A bulk exciton with Rashba coupling in both bands

In effective atomic units, H = ½p² + 0.25(σ_xp_y − σ_yp_x) + 0.1(τ_xp_y − τ_yp_x) − 1/r describes the relative motion at zero total momentum, with Pauli matrices σ and τ for the two carriers and no exchange. Enclose E, the lowest level with J_z = L_z + (σ_z + τ_z)/2 = 0, even parity under x → −x combined with σ_xτ_x and even parity in z, in the 3D continuum.

Bounds are rounded outwards (lower ones down, upper ones up), and each ε up to which W ≥ 0 is proved is rounded down. Gaps and percentages come from the printed numbers.

The mirror parity makes the two helicities equal, so the couplings add. Without the attraction, H₀ has in this sector the lowest band ½p² − √((0.35p_y)² + (0.35p_x)²). Its minimum is at |p| = 0.35, where the energy is E₀ = −0.35²/2 = −0.06125. Below, a label (m, spin) stands for its normalized projection on the mirror sector, so that m = 0 with ↑↓ has the spinor (|↑↓⟩ + |↓↑⟩)/√2.

Absorbing the coupling into a matrix gauge field costs at most (0.1225 + 0.1225)/2, so the diamagnetic inequality gives E ≥ −0.5 − 0.1225 = −0.6225. Giving 0.37p² to the attraction puts its lowest level in this sector, n = 1, at −0.5/0.74. Then the band of H₀ − 0.37p² starts at −0.35²/0.52 = −49/208. Together, E ≥ −0.9113. From above, the trial function e^(−λr) with nℓ, m, spin = 1s, 0, ↑↓ has ⟨H⟩ = 0.5λ² − λ, and λ = 1 gives E ≤ −0.5.

To prove E ≥ ε, show that H − ε has no negative eigenvalue. For a share t of the kinetic energy, write H − ε = [t(p² + λ²)/2 − 1/r] + W. The bracket is diagonal in the Sturmians, which are Coulomb functions with the common exponent λ and ⟨1/r⟩ = 1. Its entries are tλn − 1, with n = radial nodes + ℓ + 1, so only the first few are negative. If W ≥ 0, then W ≥ WP(PWP)⁻¹PW for any projector P (Aronszajn), and with P on a few Sturmians that leaves a finite matrix. For one function φ, with w = ⟨s, Wφ⟩ on each Sturmian s, the determinant changes sign, so that one negative eigenvalue is lifted, if ⟨φ, Wφ⟩ + Σw²/(tλn − 1) < 0. Sturmians left out of a table have w = 0.

Take t = 0.71, λ = 1.1 and ε = −0.645. Then the band of H₀ − 0.355p² starts at −0.35²/0.58 = −49/232. That is at least ε + tλ²/2 = −0.21545, so W ≥ 0. For the single Sturmian φ with nℓ, m, spin = 1s, 0, ↑↓,
  Wφ = [0.319/r + 0.04 + 0.25(σ_xp_y − σ_yp_x) + 0.1(τ_xp_y − τ_yp_x)]φ.
The table has each operator's element between s and φ at λ = 1. By scaling, w is their sum with the weights 0.04/1.1 ≈ 0.036364, 0.25 and 0.1, plus 0.319 for s = φ.
s (nℓ, m, spin) | overlap | σ_xp_y − σ_yp_x | τ_xp_y − τ_yp_x | w | tλn − 1 | w²/(tλn − 1)
1s, 0, ↑↓ | 1 | 0 | 0 | 0.3554 | −0.219 | −0.5768
2s, 0, ↑↓ | −√2/2 | 0 | 0 | −0.02571 | 0.562 | 0.0012
2p, 1, ↓↓ | 0 | −1 | −1 | −0.3500 | 0.562 | 0.2180
The last column and ⟨φ, Wφ⟩ = 0.3554 add up to −0.0022 < 0. That lifts the bracket's only negative entry, so E ≥ −0.645.

A mixture φ = Σ c·s does better, at t = 0.68, λ = 1.1 and ε = −0.614. Then the band of H₀ − 0.34p² starts at −0.35²/0.64 = −49/256. That covers ε + tλ²/2 = −0.2026. With ⟨X⟩ for ⟨s, Xφ⟩ at λ = 1.1,
  w = ⟨s, Wφ⟩ = 0.352·n·c + 0.009⟨1⟩ + 0.25⟨σ_xp_y − σ_yp_x⟩ + 0.1⟨τ_xp_y − τ_yp_x⟩.
s (nℓ, m, spin) | c | ⟨1⟩ | ⟨σ_xp_y − σ_yp_x⟩ | ⟨τ_xp_y − τ_yp_x⟩ | w | tλn − 1 | w²/(tλn − 1)
1s, 0, ↑↓ | 15 | 13.636 | −4.0000 | −4.0000 | 4.0027 | −0.252 | −63.578
2s, 0, ↑↓ | 0 | −9.6424 | 0 | 0 | −0.086782 | 0.496 | 0.0152
2p, 1, ↓↓ | 4 | 7.2727 | −15.000 | −15.000 | −2.3685 | 0.496 | 11.310
3s, 0, ↑↓ | 0 | 0 | 2.3094 | 2.3094 | 0.80829 | 1.244 | 0.52519
3p, 1, ↓↓ | 0 | −3.6364 | 0 | 0 | −0.032728 | 1.244 | 8.61e-4
3d, 0, ↑↓ | 0 | 0 | −3.2660 | −3.2660 | −1.1431 | 1.244 | 1.0504
Here Σ cw = 50.57 and the last column sums to −50.68. Their total is negative, so E ≥ −0.614.

Now P takes all Sturmians with n ≤ N. The upper bound is Rayleigh–Ritz's in the same shells, with its own λ, and both are checked in interval arithmetic.
N | functions | λ | t | lower | upper | gap/binding | seconds, given λ
1 | 1 | 1.1 | 0.71 | −0.644 | −0.50 | 0.26 | 0.007
2 | 3 | 1.1 | 0.688 | −0.6133 | −0.6069 | 0.012 | 0.009
3 | 6 | 1.1 | 0.687 | −0.611700 | −0.61132 | 6.9e-4 | 0.009
5 | 15 | 1.1 | 0.687 | −0.61162765 | −0.61162704 | 1.1e-6 | 0.01
7 | 28 | 1.1 | 0.68 | −0.61162754132 | −0.61162754054 | 1.4e-9 | 0.009
The binding energy obeys 0.55037754054 ≤ E₀ − E ≤ 0.55037754132, and relative gaps use its lower end. The earlier lower bounds fall short of the best upper one by 2.0% (diamagnetic inequality), 54% (shared kinetic energy), 6.1% (one-function projection) and 0.43% (mixture).

Perturbation theory from −1/2 adds −0.1225 (ℓ = 1) at second order. Its total, −0.6225, is below the best lower bound by 2.0% of the binding energy.

At N = 3 and λ = 1.1, a small t leaves more Sturmians with tλn < 1, and a large t makes W ≥ 0 fail sooner:
t | 1/(tλ) | W ≥ 0 is proved up to ε = | lower
0.07 | 13.0 | −0.1083 | none found
0.2 | 4.55 | −0.1976 | none found
0.4 | 2.27 | −0.3441 | −0.61251
0.687 | 1.32 | −0.6114 | −0.611700
0.84 | 1.08 | −0.8911 | −0.892

The best Ritz function's moments (uncertified), with the first trial's in brackets, are ⟨1/r⟩ ≈ 1.02 (1.00), ⟨r⟩ ≈ 1.47 (1.50), ⟨σ_xp_y − σ_yp_x⟩ ≈ −0.592 (0), ⟨τ_xp_y − τ_yp_x⟩ ≈ −0.592 (0) and ⟨σ·τ⟩ ≈ 1.00 (1.00). The weights of ℓ = 0, 1 and 2 are 0.8416, 0.1542 and 0.0040, with the rest at higher ℓ.

Other levels, bounded the same way:
sector | level | lower | upper | level − E ≥ | ≤
J_z = 0, odd mirror parity, even in z | 1 | −0.52203 | −0.52202 | 0.08959 | 0.08961
J_z = 1, even in z | 1 | −0.57237 | −0.57236 | 0.03925 | 0.03927
J_z = 2, even in z | 1 | −0.23604 | −0.23603 | 0.37558 | 0.37560

The sector's lowest level of H + g(σ_xp_y − σ_yp_x) is concave in g, and its slope is the mean ⟨σ_xp_y − σ_yp_x⟩. So the chords between lower bounds at ±g and E ≤ −0.61162754054 enclose that mean.
g | lower at g | lower at −g | mean ≥ | ≤
0.07 | −0.65613565288 | −0.57347725646 | −0.636 | −0.545
0.007 | −0.61580259609 | −0.60751592665 | −0.5965 | −0.5873
0.0008 | −0.61210149144 | −0.61115441979 | −0.5925 | −0.5914